The order of the low levels of OC¹²⁺ at R = 0.3 bohr

Two electrons move in the continuum around fixed nuclei: O and C are a distance R apart, where R = 0.3. In atomic units Ĥ = h₁ + h₂ + 1/r₁₂, with h = −∇²/2 − 8/r_O − 6/r_C. Energies omit the nuclear repulsion, 48/0.3 = 160. The point group is C∞v, of whose rotations about the z axis only multiples of 45° are used to sort the states. Levels are numbered 1¹Σ⁺, 2¹Σ⁺, … in each sector. How much of their order can be proved?

Bounds are rounded outwards (lower ones down, upper ones up). Gaps come from the printed numbers.

The states of h below −8 are counted by the eigenvalues above 1 of its Birman–Schwinger kernel. Expanding that in 1300 Sturmians, with a bound on the rest, shows that eigenvalue number 15 is at most 0.917, so there are only 14: 6×σ + 3×π + δ. Gaussian orbitals |i⟩ approximate those, and 3×σ + 2×π more allow for correlation. Bounds on their residuals prove h ≥ Σ eᵢ|i⟩⟨i| − 8(1 − P), where P projects on all 21. These are the main ones used below, with their radius about the centre of charge, their mean inverse distance from each kind of centre (which shows where they sit) and their e:

orbital | √⟨r²⟩ | ⟨1/r_O⟩ | ⟨1/r_C⟩ | e
1σ | 0.220 | 7.35 | 4.58 | −54.274
2σ | 0.321 | 4.42 | 5.66 | −32.363
1π | 0.464 | 2.73 | 2.57 | −20.867
3σ | 0.638 | 2.36 | 1.95 | −17.653
4σ | 0.85 | 1.70 | 1.90 | −12.431
5σ | 0.74 | 1.77 | 1.80 | −11.620
2π | 0.78 | 1.60 | 1.62 | −11.118
1δ | 0.85 | 1.43 | 1.41 | −10.394
3π | 1.1 | 1.32 | 1.27 | −9.798

Without repulsion a configuration has its bare energy, the sum of its e. A state with an electron outside P is only known to lie above −54.274 − 8 = −62.274, a ceiling on every bound from these orbitals. Bazley's projection restores part of the repulsion: by Cauchy–Schwarz, 1/r₁₂ is at least the operator that is (Q r₁₂ Q)⁻¹ on a set Q of configurations and 0 elsewhere, so that replacement lowers every level. Here Q holds all 441 products, and the true Ĥ in the same space gives upper bounds (5.5 s). Each gap is relative to the level's distance below the one-electron ion at −54.272.

level | leading configuration (uncertified) | its bare energy | lower | upper | gap
1¹Σ⁺ | (1σ)² over 99% | −54.274 − 54.274 = −108.548 | −104.199 | −103.812 | 0.78%
1³Σ⁺ | 1σ 2σ over 99% | −54.274 − 32.363 = −86.637 | −83.969 | −83.904 | 0.22%
2¹Σ⁺ | 1σ 2σ over 99% | −54.274 − 32.363 = −86.637 | −82.636 | −82.214 | 1.5%
1³Π | 1σ 1π over 99% | −54.274 − 20.867 = −75.141 | −72.865 | −72.796 | 0.37%
1¹Π | 1σ 1π 99% | −54.274 − 20.867 = −75.141 | −72.527 | −72.328 | 1.1%
2³Σ⁺ | 1σ 3σ over 99% | −54.274 − 17.653 = −71.927 | −70.124 | −70.092 | 0.20%
3¹Σ⁺ | 1σ 3σ 99% | −54.274 − 17.653 = −71.927 | −69.873 | −69.745 | 0.83%
3³Σ⁺ | 1σ 4σ over 99% | −54.274 − 12.431 = −66.705 | −65.323 | −65.256 | 0.61%
4¹Σ⁺ | 1σ 4σ over 99% | −54.274 − 12.431 = −66.705 | −65.198 | −65.050 | 1.4%
4³Σ⁺ | 1σ 5σ over 99% | −54.274 − 11.620 = −65.894 | −64.351 | −64.224 | 1.3%
5¹Σ⁺ | 1σ 5σ 98% | −54.274 − 11.620 = −65.894 | −64.330 | −64.182 | 1.5%
2³Π | 1σ 2π over 99% | −54.274 − 11.118 = −65.392 | −63.938 | −63.842 | 1.0%
2¹Π | 1σ 2π over 99% | −54.274 − 11.118 = −65.392 | −63.916 | −63.804 | 1.2%
1³Δ | 1σ 1δ over 99% | −54.274 − 10.394 = −64.668 | −63.440 | −63.239 | 2.2%
1¹Δ | 1σ 1δ over 99% | −54.274 − 10.394 = −64.668 | −63.437 | −63.220 | 2.4%
3³Π | 1σ 3π over 99% | −54.274 − 9.798 = −64.072 | −62.899 | −62.839 | 0.70%
3¹Π | 1σ 3π 99% | −54.274 − 9.798 = −64.072 | −62.817 | −62.708 | 1.3%

The same calculation puts every other level at −62.274 or above, so exactly 5·1 + 4·2 + 4·3 + 4·6 = 49 states lie lower, counting each level's spin and spatial degeneracy. The proved order is 1¹Σ⁺ < 1³Σ⁺ < 2¹Σ⁺ < 1³Π < 1¹Π < 2³Σ⁺ < 3¹Σ⁺ < 3³Σ⁺ < 4¹Σ⁺ < {4³Σ⁺, 5¹Σ⁺} < {2³Π, 2¹Π} < {1³Δ, 1¹Δ} < 3³Π < 3¹Π, with overlapping enclosures in braces.

Separate Temple–Lehmann bounds with correlated Gaussians narrow 1¹Σ⁺ to [−103.8235383, −103.8234696], 1³Σ⁺ to [−83.908173, −83.907926], 2¹Σ⁺ to [−82.23691, −82.23595] and 1³Π to [−72.80423, −72.80262].

Where one configuration makes up at least half of both a triplet and a singlet of the same symmetry, the best of these enclosures test Hund's rule. The means are those of the pure configuration in each spin:

configuration | levels | ⟨r₁₂⟩ | ⟨1/r₁₂⟩ | singlet − triplet | lower level
1σ 2σ | 1³Σ⁺, 2¹Σ⁺ | 0.419, 0.307 | 2.75, 4.53 | [1.671016, 1.672223] | triplet
1σ 1π | 1³Π, 1¹Π | 0.496, 0.449 | 2.38, 2.91 | [0.27562, 0.47623] | triplet
1σ 3σ | 2³Σ⁺, 3¹Σ⁺ | 0.626, 0.614 | 1.86, 2.25 | [0.219, 0.379] | triplet
1σ 4σ | 3³Σ⁺, 4¹Σ⁺ | 0.831, 0.827 | 1.45, 1.65 | [0.058, 0.273] | triplet
1σ 5σ | 4³Σ⁺, 5¹Σ⁺ | 0.718, 0.714 | 1.68, 1.77 | [−0.106, 0.169] | undecided
1σ 2π | 2³Π, 2¹Π | 0.761, 0.759 | 1.56, 1.61 | [−0.074, 0.134] | undecided
1σ 1δ | 1³Δ, 1¹Δ | 0.820, 0.819 | 1.43, 1.45 | [−0.198, 0.220] | undecided
1σ 3π | 3³Π, 3¹Π | 1.02, 1.01 | 1.23, 1.36 | [0.022, 0.191] | triplet